Raising a lower bound with batches of operators: 8 electrons in 6 orbitals of the guanidinium ion with its C–N4 bond stretched to 1.50 Å

The guanidinium ion (CH₆N₃⁺, SMILES NC(N)=[NH2+], with its heavy atoms numbered from the left), with its C–N4 bond stretched from 1.33 to 1.50 Å. Bond lengths in Å: N1–C, C–N3 1.33. We keep 8 electrons in 6 localized RHF/cc-pVDZ orbitals, and freeze the other 24. Filled in the mean field: 1 = σ(C–N4), 2 = π(N1–C), 3 = π(C–N3), 4 = p(N4). Empty: 5 = π*(N1–C–N3), 6 = σ*(C–N4).

Let a_p and b_p remove an up and a down electron from orbital p, and E_pq = a_p†a_q + b_p†b_q. Then H = Σ h_pq E_pq + ½ Σ (pq|rs) (E_pq E_rs − δ_qr E_ps) is defined by these rounded integrals, with h_pq = h_qp and (pq|rs) = (qp|rs) = (rs|pq). Any others are set to zero. That can drop small repulsion integrals, apart from their mean field, which we add to h. With that and the rounding, this H is only a model of the active space. Energies are in millihartree.
h11 = −4000, h22 = −2857, h33 = −2857, h44 = −3194, h55 = −2890, h66 = −3108, h16 = 25, h23 = −116, h24 = −48, h25 = 200, h34 = −48, h35 = 200, h45 = 43
(11|11) = 734, (11|22) = 296, (11|33) = 296, (11|44) = 535, (11|55) = 448, (11|66) = 677, (22|22) = 595, (22|33) = 254, (22|44) = 230, (22|55) = 396, (22|66) = 312, (33|33) = 595, (33|44) = 230, (33|55) = 396, (33|66) = 312, (44|44) = 607, (44|55) = 336, (44|66) = 523, (55|55) = 507, (55|66) = 471, (66|66) = 679
(14|14) = 49, (15|15) = 22, (16|16) = 174, (25|25) = 77, (35|35) = 77, (45|45) = 49, (46|46) = 27, (56|56) = 32
(11|16) = −28, (11|23) = 24, (11|25) = −65, (11|35) = −65, (11|45) = 17, (22|16) = 54, (22|25) = 93, (22|35) = −51, (22|45) = −42, (33|16) = 54, (33|25) = −51, (33|35) = 93, (33|45) = −42, (44|16) = −117, (44|25) = −39, (44|35) = −39, (44|45) = 90, (55|16) = 85, (55|23) = 21, (55|24) = 16, (55|25) = −49, (55|34) = 16, (55|35) = −49, (55|45) = −48, (66|16) = −17, (66|23) = 26, (66|25) = −68, (66|35) = −68, (66|45) = 17
(14|46) = −23, (14|56) = −26, (15|56) = 22, (16|25) = −20, (16|35) = −20, (16|45) = −71, (23|25) = −17, (23|35) = −17

E₀ is the lowest energy of this finite-basis H for 8 electrons with total spin 0. ⟨H⟩ is linear in the moments γ_pq = ⟨E_pq⟩ and Γ(pq|rs) = ⟨E_pq E_rs⟩ − δ_qr γ_ps, the spin-free one- and two-electron reduced density matrices (RDMs). As H is real, we can take the state to be real, with γ_pq = γ_qp and Γ(pq|rs) = Γ(rs|pq) = Γ(qp|sr). Minimizing ⟨H⟩ over all values of the moments that meet a chosen set of necessary conditions is a semidefinite program, and gives a lower bound (the variational 2-RDM method, or bootstrap).

Our operators are the excitations E_pq, the triplet excitations M_pq = √6 b_p†a_q, the singlet pairs S_pq = b_q a_p + b_p a_q, the triplet pairs T_pq = √6 a_q a_p, the hole pairs S† and T†, and c_p = √2 a_p and c†. The square roots only clear fractions. Averaging a state over all directions of its spin leaves γ and Γ unchanged, so we always do so, for trial states too. Then γ and Γ determine the averages of our operators' products, through ⟨a_p†a_q⟩ = γ_pq/2, ⟨a_p†b_r†b_s a_q⟩ = [2Γ(pq|rs) + Γ(ps|rq)]/6 and ⟨a_p†a_r†a_s a_q⟩ = [Γ(pq|rs) − Γ(ps|rq)]/6, and the same with a and b exchanged.

The N-representability conditions that we impose are:
- Sum rules, two for the number of electrons and one for the total spin: Σ γ_pp = 8, Σ_r Γ(pq|rr) = 7γ_pq and Σ_r Γ(pr|rq) = −2γ_pq.
- The square O†O has ⟨O†O⟩ ≥ 0 for every real combination O of the operators in a chosen basis, so that their moment matrix ⟨A†B⟩ is positive semidefinite. It has a block for each type of operator, and the constant 1 counts as type E. Complete blocks give the P (S, T), Q (S†, T†) and G (E, M) conditions.

For a cubic operator O, the three-body terms cancel in the anticommutator {O†, O} = O†O + OO†, which we take as its square. So ⟨{O†, O}⟩ ≥ 0 is one more condition on the same moments (Erdahl). Cubic operators in the basis get blocks of their own, with entries ⟨{A†, B}⟩. The blocks Ec and Ma hold the products E_pq c_r (spin 1/2) and M_pq a_r (spin 3/2), and if complete they give the T2 condition. Sc and Ta hold S_pq c_r (spin 1/2) and T_pq a_r (spin 3/2), and give T1. Not all are independent, as S_pq c_r + S_qr c_p + S_rp c_q = 0.

This H is small enough to diagonalize, so we do that first. To make a trial state, we take the main kets of the exact lowest state, and optimize and round their amplitudes. This trial state, which we don't normalize, gives an upper bound. In its kets, pq creates the singlet pair a_p†b_q† + a_q†b_p†, and pp creates a_p†b_p†.
ψ = 1000|11 22 33 44⟩ − 85|22 33 44 66⟩ − 68|11 22 44 55⟩ − 68|11 33 44 55⟩ + 45|16 22 33 45⟩ − 44|11 22 33 55⟩ − 41|11 22 33 45⟩ − 19|11 22 33 66⟩ − 14|11 22 35 44⟩ − 14|11 25 33 44⟩ − 11|22 33 44 55⟩ + 10|16 22 35 44⟩ + 10|16 25 33 44⟩ + 8|16 22 33 55⟩ − 6|11 23 44 55⟩ − 6|16 22 33 44⟩ + 6|22 33 55 66⟩ + 6|22 44 55 66⟩ + 6|33 44 55 66⟩ − 5|11 22 34 55⟩ − 5|11 24 33 55⟩ − 4|22 33 45 66⟩ − 3|14 22 33 56⟩ + 2|16 22 44 55⟩ + 2|16 33 44 55⟩ + |16 22 34 55⟩ + |16 24 33 55⟩ − |22 34 55 66⟩ − |24 33 55 66⟩
Its energy is U ≈ −16061.970, and its correlation energy, counted from its first ket, is 43. The orbitals hold 1.98, 1.99, 1.99, 1.98, 0.04 and 0.02 electrons. By the gap we mean U minus the lower bound, and by a gain or loss a rise or fall of the lower bound. We also use E₀ to judge our progress and decide when to stop.

We start with every linear and quadratic operator in the basis. The bound is then −16063.101.

For a large molecule, one solve for each operator is too slow, so here we add batches of up to 8. A candidate is an operator or small group that would give its block a negative eigenvalue at the minimizer, and its square is that of the lowest eigenvector. In each round we shortlist up to 80 candidates, by cheap estimates that use ψ. Choices are made before rounding, and ties or very near ties are broken arbitrarily. Gains, losses and computed bounds follow from the rounded gaps, so a very small gain or loss shows as zero. Moments, matrix entries, weights and other diagnostics are each rounded from unrounded values, so they can disagree in the last digits, or show as zero when small. Numbers are computed in floating point unless they are called proved. Proved bounds are rounded outwards, and the windows between them come from the printed numbers, as do percentages. By the minimizer we mean the optimal moments, taken near their analytic centre if they aren't unique.

If a square averages to −v at the minimizer, forcing it up to zero should raise the bound by about kv²/2, where k is its stiffness. A new operator often gains more than that, since it allows other squares too. One extra solve gives the stiffness of every square: 1/k = gᵀ(∇²Φ)⁻¹g, where g is the gradient of that average with respect to the independent moments, and Φ = −μ Σ log det is the interior-point solver's barrier, summed over the blocks and scalar inequalities, at the central path's point with μ = gap/200.

Candidates can overlap, if they push the minimizer the same way. With C_ij = g_iᵀ(∇²Φ)⁻¹g_j, the overlap of two is C_ij/√(C_ii C_jj), and a batch's joint estimate is the maximum of w·v − wᵀCw/2 over weights w ≥ 0. We fill batches in several ways: by violation per operator, by estimate per operator, by whatever adds most to the joint estimate per operator, and by estimate within each of the two most promising blocks, if that gives a full batch that is new. To offset the factors √6, we divide the violations in blocks Ma and Ta by 1.5 before comparing them. We then solve again for each batch and keep the best. The gains of single candidates and pairs are shown only for comparison, and the pairs are mostly those with the lowest and highest overlaps.

The dual solution is a certificate: it writes ⟨H⟩ as the bound plus nonnegative terms, such as weighted squares. A term's slack is its value in ψ, so the slacks add up to the gap and show where the bound, or ψ, falls short. In a tight certificate, an operator's square can therefore have a large weight only if the operator nearly annihilates ψ. A certificate's split into squares isn't unique, so squares that we quote in different places can come from different splits.

Round 1. The gap is 1.131.
Slack in each block or other part of the certificate, leaving out any that rounds to zero: E 0.55, M 0.10, S 0.10, S† 0.25, T† 0.13.
Terms with most slack, taking at most one from each block: the square of E16 − 0.3 E45 − 0.25 E44 + 0.81 + … with weight 472 has 0.36; the square of S11† + 0.46 S44† + 0.16 S45† − 0.13 S16† + … with weight 99 has 0.13; the square of T16† − 0.24 T45† + … with weight 155 has 0.10.
The off-diagonal moments that lower the minimizer's energy most, relative to ψ, are Γ(16|16) = −0.172 (−0.166 in ψ; coefficient 174 in ⟨H⟩, counting every term with this moment), Γ(44|45) = −0.085 (−0.080 in ψ; coefficient 180 in ⟨H⟩), Γ(15|15) = −0.050 (−0.022 in ψ; coefficient 22 in ⟨H⟩) and Γ(16|45) = 0.184 (0.180 in ψ; coefficient −142 in ⟨H⟩).
The candidates in any of the batches:
add | lowest eigenvector of the enlarged matrix | eigenvalue −v | eigenvector's square in ψ | k | kv²/2 | gain
M11a4, M51a6 | 0.9 M51a6 + 0.4 M11a4 | −0.0049 | 0.00083 | 14000 | 0.17 | 0.203
M11a5, M41a6 | 0.9 M41a6 + 0.4 M11a5 | −0.0037 | 0.0010 | 12000 | 0.082 | 0.076
M11a6 | M11a6 | −0.0011 | 0.00010 | 49000 | 0.030 | 0.044
M14a6, M41a6 | M41a6 + 0.3 M14a6 | −0.0026 | 0.00073 | 27000 | 0.091 | 0.083
M44a5 | M44a5 | −0.00059 | 0.00043 | 34000 | 0.006 | 0.010
S11c6, S44c6 | S11c6 − 0.3 S44c6 | −0.0034 | 0.00064 | 8000 | 0.046 | 0.053
S45c6, S55c6, S66c1 | 0.9 S66c1 + 0.4 S45c6 − 0.017 S55c6 | −0.0069 | 0.00069 | 7300 | 0.17 | 0.195
S45c6, S66c1 | S66c1 + 0.3 S45c6 | −0.0051 | 0.0015 | 8100 | 0.11 | 0.119
Some pairs of them:
one | other | overlap | gain from both
M11a5, M41a6 | S45c6, S55c6, S66c1 | 0.90 | 0.195
M11a5, M41a6 | S45c6, S66c1 | 0.86 | 0.119
M11a6 | S11c6, S44c6 | −0.59 | 0.210
M11a6 | S45c6, S55c6, S66c1 | 0.36 | 0.201
The batches:
filled by | candidates | sum of estimates | joint estimate | gain
most violated | S45c6, S66c1; S11c6, S44c6; M11a4, M51a6; M11a5, M41a6 | 0.408 | 0.17 | 0.244
highest estimates | M11a4, M51a6; S45c6, S55c6, S66c1; M14a6, M41a6; M11a6 | 0.461 | 0.22 | 0.290
best joint estimate | M11a4, M51a6; M11a6; S11c6, S44c6; M44a5; M14a6, M41a6 | 0.343 | 0.25 | 0.354
We keep M11a4, M11a6, M14a6, M41a6, M44a5, M51a6, S11c6 and S44c6. Since M14a6 puts an electron into the nearly full σ(C–N4), and its adjoint puts an electron into the nearly full p(N4), both nearly annihilate ψ, and its square averages to only 0.064 there. The new certificate has M14a6 in the square of M41a6 + 0.58 M44a5 + 0.3 M14a6 + 0.18 M11a4 + …, with weight 36, and its cross terms with M14a6 supply −25 of the coefficient −52 of Γ(14|56) in ⟨H⟩.

Round 2. The gap is 0.777.
Slack by part: E 0.45, M 0.05, S 0.02, S† 0.10, T† 0.08, Ma 0.07, Sc 0.01.
Terms with most slack: the square of E16 − 0.29 E45 − 0.26 E44 + 0.78 + … with weight 469 has 0.35.
The candidates in any of the batches:
add | eigenvector | −v | in ψ | k | kv²/2 | gain
M11a5 | 0.7 M51a6 − 0.4 M11a5 + 0.4 M11a4 − 0.3 M41a6 + … | −0.0025 | 0.0015 | 8900 | 0.028 | 0.041
M14a5 | M11a6 − 0.2 M14a5 | −0.00020 | 0.000062 | 630000 | 0.013 | 0.018
M15a6 | 0.9 M41a6 + 0.3 M44a5 + 0.3 M14a6 − 0.013 M15a6 + … | −0.00051 | 0.00019 | 130000 | 0.017 | 0.029
M41a5 | M11a6 + 0.08 M41a5 | −0.00034 | 0.000083 | 320000 | 0.018 | 0.031
M44a6 | M11a6 + 0.09 M44a6 | −0.00031 | 0.000094 | 380000 | 0.018 | 0.032
M51a4 | M11a6 + 0.006 M51a4 | −0.00020 | 0.00010 | 690000 | 0.014 | 0.019
M51a5, M61a6 | 0.7 M11a6 − 0.7 M61a6 − 0.07 M51a5 | −0.00032 | 0.000074 | 91000 | 0.005 | 0.015
M54a5 | 0.9 M44a5 − 0.2 M54a5 + 0.2 M41a6 + 0.1 M51a6 + … | −0.00027 | 0.00025 | 130000 | 0.005 | 0.014
M64a6 | 0.8 M11a4 − 0.6 M64a6 + 0.2 M51a6 − 0.08 M41a6 + … | −0.00033 | 0.00014 | 150000 | 0.008 | 0.015
M65a6 | 0.8 M51a6 − 0.4 M65a6 + 0.4 M11a4 − 0.3 M41a6 + … | −0.0024 | 0.0014 | 9000 | 0.026 | 0.037
S12c6, S15c6, S16c3, S56c1 | 0.8 S15c6 − 0.6 S56c1 + 0.09 S12c6 − 0.06 S16c3 | −0.00030 | 0.00025 | 21000 | 0.001 | 0.002
S24c6 | S11c6 − 0.2 S44c6 + 0.04 S24c6 | −0.000058 | 0.00044 | 86000 | <0.001 | 0.001
S55c1, S55c6, S56c4 | 0.9 S11c6 − 0.2 S44c6 + 0.2 S56c4 − 0.08 S55c1 + … | −0.00061 | 0.00085 | 57000 | 0.011 | 0.018
S55c1, S66c1 | 0.9 S11c6 − 0.2 S44c6 + 0.2 S66c1 − 0.06 S55c1 | −0.00041 | 0.00065 | 46000 | 0.004 | 0.009
S55c6 | S11c6 − 0.2 S44c6 + 0.003 S55c6 | −0.000059 | 0.00032 | 100000 | <0.001 | 0.001
Some pairs of them:
one | other | overlap | gain from both
M11a5 | M65a6 | 0.92 | 0.045
M14a5 | M64a6 | 0.20 | 0.030
M44a6 | M51a4 | 0.92 | 0.033
M51a5, M61a6 | S55c1, S66c1 | −0.46 | 0.033
The batches:
filled by | candidates | sum of estimates | joint estimate | gain
most violated | M11a5; M65a6; M15a6; M41a5; M64a6; M44a6; S55c1, S66c1 | 0.119 | 0.056 | 0.106
highest estimates | M11a5; M65a6; M44a6; M41a5; M15a6; M51a4; M14a5; M64a6 | 0.142 | 0.059 | 0.107
best joint estimate | M11a5; M41a5; M15a6; M51a5, M61a6; M14a5; M54a5; S55c6 | 0.086 | 0.072 | 0.125
block Sc only | S55c1, S55c6, S56c4; S12c6, S15c6, S16c3, S56c1; S24c6 | 0.012 | 0.011 | 0.021
We keep M11a5, M14a5, M15a6, M41a5, M51a5, M54a5, M61a6 and S55c6. The new certificate has M15a6 in the square of M41a6 + 0.35 M14a6 + 0.33 M51a6 − 0.015 M15a6 + …, with weight 62.

Round 3. The gap is 0.652.
The candidates in any of the batches:
add | eigenvector | −v | in ψ | k | kv²/2 | gain
M11a2, M11a3, M62a6, M63a6 | 0.4 M41a6 − 0.4 M11a2 − 0.4 M11a3 + 0.4 M62a6 + … | −0.00063 | 0.00033 | 32000 | 0.006 | 0.007
M11a2, M62a6 | 0.5 M11a2 − 0.5 M62a6 − 0.5 M41a6 + 0.4 M51a6 + … | −0.00037 | 0.00026 | 40000 | 0.003 | 0.002
M21a6 | 0.8 M41a6 − 0.4 M21a6 + 0.3 M14a6 − 0.2 M51a6 + … | −0.000079 | 0.00022 | 70000 | <0.001 | 0.001
M41a4 | 0.9 M61a6 − 0.3 M41a4 + 0.2 M11a6 − 0.2 M51a5 + … | −0.00037 | 0.00031 | 31000 | 0.002 | 0.006
M42a4, M43a4 | 0.8 M54a5 − 0.5 M51a6 − 0.2 M42a4 − 0.2 M43a4 + … | −0.00043 | 0.00027 | 94000 | 0.009 | 0.015
M44a6 | 0.8 M61a6 + 0.6 M11a6 + 0.1 M44a6 − 0.05 M41a5 + … | −0.00016 | 0.00011 | 120000 | 0.002 | 0.005
M54a6 | 0.8 M61a6 + 0.5 M11a6 + 0.09 M54a6 − 0.07 M51a5 + … | −0.00021 | 0.00012 | 94000 | 0.002 | 0.006
M55a6 | M61a6 + 0.2 M11a6 − 0.09 M55a6 − 0.06 M41a5 + … | −0.00016 | 0.00012 | 86000 | 0.001 | 0.003
M61a4 | 0.7 M51a6 + 0.5 M14a6 + 0.3 M41a6 + 0.018 M61a4 + … | −0.00034 | 0.00067 | 170000 | 0.010 | 0.017
M64a6 | 0.6 M64a6 − 0.5 M11a4 + 0.5 M51a6 + 0.4 M41a6 + … | −0.00025 | 0.00030 | 180000 | 0.006 | 0.009
S12c6, S14c6, S26c1, S46c1 | 0.8 S46c1 − 0.6 S14c6 + 0.09 S12c6 − 0.07 S26c1 | −0.000038 | 0.000084 | 46000 | <0.001 | 0.000
S22c1, S33c1, S45c6, S55c1 | 0.9 S11c6 − 0.2 S45c6 − 0.2 S44c6 − 0.1 S55c1 + … | −0.000079 | 0.00051 | 37000 | <0.001 | 0.000
Some pairs of them:
one | other | overlap | gain from both
M11a2, M62a6 | M61a4 | 0.09 | 0.020
M44a6 | M54a6 | 0.90 | 0.009
M44a6 | M55a6 | 0.88 | 0.008
M64a6 | S12c6, S14c6, S26c1, S46c1 | −0.37 | 0.013
The batches:
filled by | candidates | sum of estimates | joint estimate | gain
most violated | M41a4; M61a4; M64a6; M54a6; M42a4, M43a4; M11a2, M62a6 | 0.032 | 0.016 | 0.041
highest estimates | M61a4; M64a6; M42a4, M43a4; M54a6; M41a4; M44a6; M55a6 | 0.032 | 0.015 | 0.040
best joint estimate | M61a4; M42a4, M43a4; M11a2, M11a3, M62a6, M63a6; M21a6 | 0.025 | 0.019 | 0.041
block Sc only | S22c1, S33c1, S45c6, S55c1; S12c6, S14c6, S26c1, S46c1 | 0.000 | <0.001 | 0.000
We keep M11a2, M11a3, M21a6, M42a4, M43a4, M61a4, M62a6 and M63a6.

Round 4. The gap is 0.611.
The candidates in any of the batches:
add | eigenvector | −v | in ψ | k | kv²/2 | gain
M12a6, M13a6 | 0.6 M14a6 − 0.5 M11a5 + 0.4 M51a6 + 0.3 M41a6 + … | −0.00039 | 0.00030 | 110000 | 0.008 | 0.011
M12a6, M13a6, M42a5, M43a5 | 0.6 M44a5 + 0.4 M54a5 − 0.4 M14a6 + 0.4 M11a5 + … | −0.00063 | 0.00020 | 83000 | 0.016 | 0.030
M31a6 | 0.7 M51a6 + 0.5 M31a6 − 0.3 M41a6 + 0.3 M11a4 + … | −0.00030 | 0.00037 | 30000 | 0.001 | 0.004
M42a5, M43a5 | 0.7 M44a5 + 0.6 M54a5 − 0.2 M43a5 − 0.2 M42a5 + … | −0.00046 | 0.00013 | 69000 | 0.007 | 0.011
M44a6, M45a6 | 0.8 M61a6 + 0.6 M11a6 + 0.2 M44a6 − 0.1 M41a5 + … | −0.00021 | 0.000088 | 85000 | 0.002 | 0.007
M52a4 | 0.8 M44a5 + 0.6 M54a5 − 0.2 M43a4 − 0.008 M52a4 + … | −0.00023 | 0.00021 | 98000 | 0.003 | 0.006
M53a4 | 0.8 M44a5 + 0.6 M54a5 − 0.2 M42a4 − 0.008 M53a4 + … | −0.00023 | 0.00021 | 100000 | 0.003 | 0.007
M61a5 | 0.9 M51a6 + 0.3 M11a4 + 0.2 M11a2 − 0.03 M61a5 + … | −0.000048 | 0.00034 | 550000 | 0.001 | 0.003
M64a6 | 0.5 M11a4 − 0.5 M64a6 + 0.5 M54a5 − 0.3 M41a6 + … | −0.00022 | 0.00016 | 100000 | 0.002 | 0.007
Some pairs of them:
one | other | overlap | gain from both
M12a6, M13a6 | M31a6 | −0.08 | 0.016
M12a6, M13a6, M42a5, M43a5 | M61a5 | 0.05 | 0.034
M42a5, M43a5 | M52a4 | 0.75 | 0.017
M42a5, M43a5 | M53a4 | 0.76 | 0.015
The batches:
filled by | candidates | sum of estimates | joint estimate | gain
most violated | M31a6; M53a4; M42a5, M43a5; M52a4; M64a6; M12a6, M13a6 | 0.024 | 0.018 | 0.063
highest estimates | M12a6, M13a6, M42a5, M43a5; M53a4; M52a4; M64a6; M31a6 | 0.025 | 0.018 | 0.063
best joint estimate | M12a6, M13a6, M42a5, M43a5; M31a6; M44a6, M45a6; M61a5 | 0.020 | 0.019 | 0.042
We keep M12a6, M13a6, M31a6, M42a5, M43a5, M52a4, M53a4 and M64a6. To see why M42a5 and M52a4 go together, note that M42a5|11 22 33 55⟩ = −M52a4|11 22 33 44⟩. These kets have amplitudes −44 and 1000 in ψ, so they cancel in M42a5 − 0.044 M52a4. Its square averages to 0.00094 in ψ, against 0.012 for M42a5 alone.

Round 5. The gap is 0.548.
The candidates in any of the batches:
add | eigenvector | −v | in ψ | k | kv²/2 | gain
M22a5 | 0.6 M22a5 − 0.6 M42a5 + 0.4 M43a5 + 0.1 M44a5 + … | −0.00018 | 0.00011 | 110000 | 0.002 | 0.002
M23a5 | 0.7 M42a5 − 0.7 M43a5 − 0.2 M42a4 − 0.1 M23a5 + … | −0.00021 | 0.00025 | 73000 | 0.002 | 0.002
M24a5 | 0.7 M44a5 + 0.4 M42a5 + 0.4 M21a6 − 0.2 M24a5 + … | −0.00012 | 0.00013 | 290000 | 0.002 | 0.005
M32a5 | 0.7 M43a5 − 0.7 M42a5 − 0.2 M43a4 − 0.1 M32a5 + … | −0.00021 | 0.00025 | 73000 | 0.002 | 0.002
M33a5 | 0.6 M33a5 − 0.6 M43a5 + 0.4 M42a5 + 0.1 M44a5 + … | −0.00018 | 0.00011 | 110000 | 0.002 | 0.002
M34a5 | 0.7 M44a5 + 0.4 M43a5 + 0.4 M31a6 − 0.2 M34a5 + … | −0.00012 | 0.00013 | 290000 | 0.002 | 0.005
M52a3 | 0.7 M42a5 − 0.7 M43a5 − 0.2 M42a4 + 0.007 M52a3 + … | −0.00023 | 0.00026 | 72000 | 0.002 | 0.002
M61a2 | 0.9 M21a6 + 0.4 M41a6 + 0.2 M12a6 + 0.018 M61a2 + … | −0.00032 | 0.00016 | 86000 | 0.004 | 0.007
M61a3 | 0.9 M31a6 + 0.4 M41a6 + 0.2 M13a6 + 0.018 M61a3 + … | −0.00032 | 0.00016 | 86000 | 0.004 | 0.007
M61a5 | 0.6 M51a6 − 0.5 M41a6 − 0.3 M14a6 − 0.04 M61a5 + … | −0.000082 | 0.00022 | 220000 | 0.001 | 0.003
M65a6 | 0.7 M65a6 − 0.4 M14a6 + 0.3 M44a5 − 0.2 M11a5 + … | −0.00020 | 0.00016 | 71000 | 0.001 | 0.004
Some pairs of them:
one | other | overlap | gain from both
M23a5 | M52a3 | 0.99 | 0.002
M32a5 | M52a3 | 0.99 | 0.002
M33a5 | M61a2 | 0.18 | 0.009
M61a5 | M65a6 | −0.04 | 0.007
The batches:
filled by | candidates | sum of estimates | joint estimate | gain
most violated | M61a2; M61a3; M52a3; M23a5; M32a5; M65a6; M22a5; M33a5 | 0.019 | 0.009 | 0.025
highest estimates | M61a2; M61a3; M24a5; M34a5; M22a5; M33a5; M52a3; M23a5 | 0.020 | 0.009 | 0.030
best joint estimate | M61a2; M61a3; M65a6; M61a5; M22a5; M34a5; M24a5; M33a5 | 0.018 | 0.010 | 0.030
We keep M22a5, M23a5, M24a5, M33a5, M34a5, M52a3, M61a2 and M61a3. Note that M23a5|11 33 44 55⟩ = M52a3|11 22 33 44⟩. These kets have amplitudes −68 and 1000 in ψ, so they cancel in M23a5 + 0.068 M52a3. Its square averages to 0.00036 in ψ, against 0.027 for M23a5 alone.

With 40 operators added, the bound is −16062.488 and the gap is 0.518. We stop here, because none of the batches that we try next would close even a twentieth of the gap.

To judge what completing one block would gain, we can add up kv²/2 over the negative eigenvectors that it would have at the last minimizer:
block | lowest eigenvalue | Σ kv²/2 | gain
Ec | −0.0014 | 0.46 | 0.438
Ma | −0.0013 | 0.063 | 0.075
Sc | −0.0014 | 0.027 | 0.044
Ta | 0 | 0 | 0.000
Completing every cubic block would leave a gap of 0.080.

The sum-of-squares certificate for the conditions that we chose, rounded to rational numbers and verified in exact arithmetic, proves E₀ ≥ −16062.488. These are some of its main squares:
weight | operator | slack
496 | E16 − 0.22 E44 − 0.18 E45 + 0.74 + … | 0.33
110 | M44a5 + 0.3 M51a6 + 0.25 M42a5 + 0.24 M31a6 + … | 0.004
72 | M54a5 − 0.72 M11a4 + 0.62 M64a6 − 0.36 M42a5 + … | 0.01
70 | M33a5 − 0.43 M21a6 − 0.43 M41a6 − 0.41 M64a6 + … | 0.01
61 | M22a5 − 0.39 M41a6 − 0.25 M14a6 − 0.14 M64a6 + … | 0.004
42 | M41a6 + 0.45 M14a6 − 0.42 M51a6 − 0.23 M11a2 + … | 0.01
Since M41a6 puts an electron into the nearly full p(N4), and its adjoint puts an electron into the nearly full σ(C–N4), both nearly annihilate ψ, and its square averages to only 0.0028 there.

With the trial state, we have proved −16062.488 ≤ E₀ ≤ −16061.970, a window of 0.518, or 1.2% of ψ's correlation energy. Our earlier diagonalization gave E₀ ≈ −16061.996, so the lower bound is off by 0.492 and the upper by 0.026.